Where Temple's bound loses for ¹Σ⁺, ³Σ⁺ and ³Π in HeH₃³⁺ (line with spacings R, 2R/3 and R, R = 1.5 bohr)

Two electrons move in the continuum around fixed nuclei: H(1), He, H(2) and H(3) lie on a line in that order, with spacings R, 2R/3 and R, where R = 1.5. In atomic units Ĥ = h₁ + h₂ + 1/r₁₂, with h = −∇²/2 − 1/r_H(1) − 2/r_He − 1/r_H(2) − 1/r_H(3). Energies omit the nuclear repulsion, 2/1 + 1/1.5 + 2/1.5 + 1/2.5 + 2/2.5 + 1/4 = 5.45. The point group is C∞v, of whose rotations about the z axis only multiples of 45° are used to sort the states. In each of the sectors ¹Σ⁺ (totally symmetric), ³Σ⁺ and ³Π (transforming like x), the levels are E₀ ≤ E₁ ≤ …, with each multiplet counted once. How is a trial function's residual spread over kinetic energy, and what does weighting it gain?

Bounds are rounded outwards (lower ones and ρ down, upper ones up), and gaps and percentages come from the printed numbers. Gaps, w and w·m are rounded up, and shares of ‖r‖² down.

Certified lower bounds on the levels of h include −4.085 (1σ), −2.570 (2σ), −2.046 (3σ), −1.884 (1π), −1.504 (4σ), −1.278 (2π) and −1.016 (3π). Their sums bound the levels of Ĥ, as the repulsion is positive. Bazley's projection, 1/r₁₂ ≥ (Q r₁₂ Q)⁻¹ with Q spanned by the pairs of 40 orbitals, restores part of it:

sector | some low configurations without repulsion | Bazley's E₀ ≥ | Bazley's E₁ ≥
¹Σ⁺ | (1σ)² −8.170, 1σ 2σ −6.655, 1σ 3σ −6.131 | −7.075 | −5.930
³Σ⁺ | 1σ 2σ −6.655, 1σ 3σ −6.131, 1σ 4σ −5.589 | −6.070 | −5.625
³Π | 1σ 1π −5.969, 1σ 2π −5.363, 1σ 3π −5.101 | −5.396 | −4.954

For a normalized ψ of K symmetrized correlated Gaussians, λ = ⟨Ĥ⟩ is an upper bound and r = (Ĥ − λ)ψ is the residual. If λ < ρ ≤ E₁, then (Ĥ − E₀)(Ĥ − ρ) ≥ 0, which gives Temple's E₀ ≥ λ − ‖r‖²/(ρ − λ). Even with half its kinetic energy, h is certified to stay above −6.6. So with T the electrons' kinetic energy and any s > 0, Ĥ + c ≥ (T + s)/2 for c = 13.2 + s/2. Dividing the product by Ĥ + c discounts the residual's short wavelengths, and gives the weighted bound E₀ ≥ λ − μ(ρ + c)/(ρ − λ) for a certified μ ≥ 2⟨r|(T + s)⁻¹|r⟩. Both norms are rounded up far enough to cover the rounding of λ.

Both norms come from m(t) = ⟨r|exp(−tT)|r⟩, in which kinetic energies above about 1/t are damped: ‖r‖² = m(0), and μ must be at least 2∫exp(−st)m(t)dt over t > 0. That integrand is convex, so trapezoids overestimate it, and any μ ≥ Σ w·m will do. The weight w is exp(−st) times the lengths of the intervals beside t, with 2/s for the unbounded one. Each sector's first table has m for several bases, and that sum for the largest, all rounded up. Its second compares some smaller bases' gaps with their error, estimated by the height δ of their λ above the best one.

¹Σ⁺ has ρ = −5.93, s = 2 and c = 14.2:

t | m, K = 16 | m, K = 64 | m, K = 256 | w | w·m
0 | 2.35 | 0.585 | 0.0881 | 5.00×10⁻⁶ | 4.41×10⁻⁷
5×10⁻⁶ | not computed | not computed | 0.00739 | 2.00×10⁻⁵ | 1.48×10⁻⁷
2×10⁻⁵ | not computed | not computed | 0.00304 | 9.50×10⁻⁵ | 2.89×10⁻⁷
0.0001 | not computed | 0.0726 | 0.000955 | 0.000480 | 4.59×10⁻⁷
0.0005 | 0.608 | 0.0275 | 0.000287 | 0.00190 | 5.46×10⁻⁷
0.002 | 0.300 | 0.0107 | 9.98×10⁻⁵ | 0.00947 | 9.46×10⁻⁷
0.01 | 0.105 | 0.00295 | 2.52×10⁻⁵ | 0.0471 | 1.19×10⁻⁶
0.05 | 0.0224 | 0.000590 | 4.04×10⁻⁶ | 0.172 | 6.95×10⁻⁷
0.2 | 0.00386 | 8.09×10⁻⁵ | 4.52×10⁻⁷ | 0.637 | 2.88×10⁻⁷
1 | 0.000259 | 5.51×10⁻⁶ | 2.82×10⁻⁸ | 0.244 | 6.89×10⁻⁹

The sum is at most 5.01×10⁻⁶. With μ = 5.01×10⁻⁶ and λ = −7.0089808 the gap is 5.01×10⁻⁶·8.27/1.0789808 ≤ 0.0000384, against Temple's 0.0881/1.0789808 ≤ 0.0817. So E₀ ∈ [−7.0090192, −7.0089808].

K | λ | δ | ‖r‖² | μ | Temple gap/δ | weighted gap/δ
2 | −6.828 | 0.181 | 7.60 | 0.302 | 47 | 15
4 | −6.932 | 0.0770 | 5.38 | 0.131 | 70 | 14
8 | −6.977 | 0.0320 | 4.03 | 0.0638 | 120 | 16
32 | −7.0075 | 0.00148 | 1.32 | 0.00361 | 828 | 19
64 | −7.00878 | 0.000201 | 0.585 | 0.000541 | 2698 | 21

³Σ⁺ has ρ = −5.625, s = 2 and c = 14.2:

t | m, K = 16 | m, K = 64 | m, K = 256 | w | w·m
0 | 2.55 | 0.619 | 0.0975 | 2.00×10⁻⁵ | 1.95×10⁻⁶
2×10⁻⁵ | not computed | not computed | 0.00605 | 0.000100 | 6.05×10⁻⁷
0.0001 | not computed | 0.148 | 0.00185 | 0.000480 | 8.88×10⁻⁷
0.0005 | 1.10 | 0.0576 | 0.000634 | 0.00190 | 1.21×10⁻⁶
0.002 | 0.563 | 0.0222 | 0.000236 | 0.00947 | 2.24×10⁻⁶
0.01 | 0.201 | 0.00693 | 7.08×10⁻⁵ | 0.0471 | 3.34×10⁻⁶
0.05 | 0.0484 | 0.00138 | 1.34×10⁻⁵ | 0.172 | 2.31×10⁻⁶
0.2 | 0.00788 | 0.000175 | 1.72×10⁻⁶ | 0.637 | 1.10×10⁻⁶
1 | 0.000388 | 1.02×10⁻⁵ | 1.21×10⁻⁷ | 0.244 | 2.96×10⁻⁸

The sum is at most 1.37×10⁻⁵. With μ = 1.37×10⁻⁵ and λ = −6.058657 the gap is 1.37×10⁻⁵·8.575/0.433657 ≤ 0.000271, against Temple's 0.0975/0.433657 ≤ 0.225. So E₀ ∈ [−6.058928, −6.058657].

K | λ | δ | ‖r‖² | μ | Temple gap/δ | weighted gap/δ
2 | −5.789 | 0.270 | 5.93 | 0.308 | 134 | 60
4 | −5.915 | 0.144 | 5.37 | 0.233 | 129 | 48
8 | −6.000 | 0.0587 | 4.00 | 0.110 | 182 | 43
16 | −6.043 | 0.0157 | 2.55 | 0.0317 | 389 | 41

³Π has ρ = −4.954, s = 5 and c = 15.7 (its Gaussians also reach ³Φ, which Bazley's bound puts above −4.731):

t | m, K = 16 | m, K = 64 | m, K = 256 | w | w·m
0 | 1.13 | 0.460 | 0.0691 | 2.00×10⁻⁵ | 1.39×10⁻⁶
2×10⁻⁵ | not computed | not computed | 0.00443 | 0.000100 | 4.43×10⁻⁷
0.0001 | not computed | 0.0593 | 0.00171 | 0.000480 | 8.21×10⁻⁷
0.0005 | 0.222 | 0.0213 | 0.000676 | 0.00190 | 1.29×10⁻⁶
0.002 | 0.125 | 0.00875 | 0.000327 | 0.00941 | 3.08×10⁻⁶
0.01 | 0.0525 | 0.00273 | 0.000130 | 0.0457 | 5.95×10⁻⁶
0.05 | 0.0165 | 0.000644 | 3.32×10⁻⁵ | 0.148 | 4.92×10⁻⁶
0.2 | 0.00342 | 0.000104 | 4.73×10⁻⁶ | 0.203 | 9.61×10⁻⁷

The sum is at most 1.89×10⁻⁵. With μ = 1.89×10⁻⁵ and λ = −5.385577 the gap is 1.89×10⁻⁵·10.746/0.431577 ≤ 0.000471, against Temple's 0.0691/0.431577 ≤ 0.161. So E₀ ∈ [−5.386048, −5.385577].

K | λ | δ | ‖r‖² | μ | Temple gap/δ | weighted gap/δ
1 | −5.052 | 0.334 | 4.80 | 0.385 | 147 | 126
2 | −5.255 | 0.131 | 4.68 | 0.151 | 119 | 41
4 | −5.322 | 0.0636 | 3.32 | 0.0636 | 142 | 29
8 | −5.364 | 0.0216 | 2.16 | 0.0294 | 244 | 36
32 | −5.3844 | 0.00118 | 0.891 | 0.00210 | 1754 | 44

At most 2.72 m(t) of ‖r‖² can lie at kinetic energies T < 1/t, so the rest lies higher. That share is shown for the largest basis, using a lower bound on its ‖r‖². The table also gives the factors by which the error and the two norms fall as K grows, and the enclosure's width relative to the ionization energy (the ion's ground energy, from a separate trial function, less this level's upper bound: −4.083 + 7.008 = 2.925 for ¹Σ⁺, −4.083 + 6.058 = 1.975 for ³Σ⁺, −4.083 + 5.385 = 1.302 for ³Π).

sector | share of ‖r‖² | K | δ falls by | μ by | ‖r‖² by | width | seconds for the largest basis
¹Σ⁺ | 1 − 2.72·0.00739/0.0880 ≥ 77% at T > 200000 | 8 → 64 | 159 | 118 | 6.9 | 0.0013% | 60
³Σ⁺ | 1 − 2.72·0.00605/0.0974 ≥ 83% at T > 50000 | 4 → 16 | 9.2 | 7.4 | 2.1 | 0.014% | 44
³Π | 1 − 2.72·0.00443/0.0689 ≥ 82% at T > 50000 | 4 → 32 | 54 | 30 | 3.7 | 0.036% | 83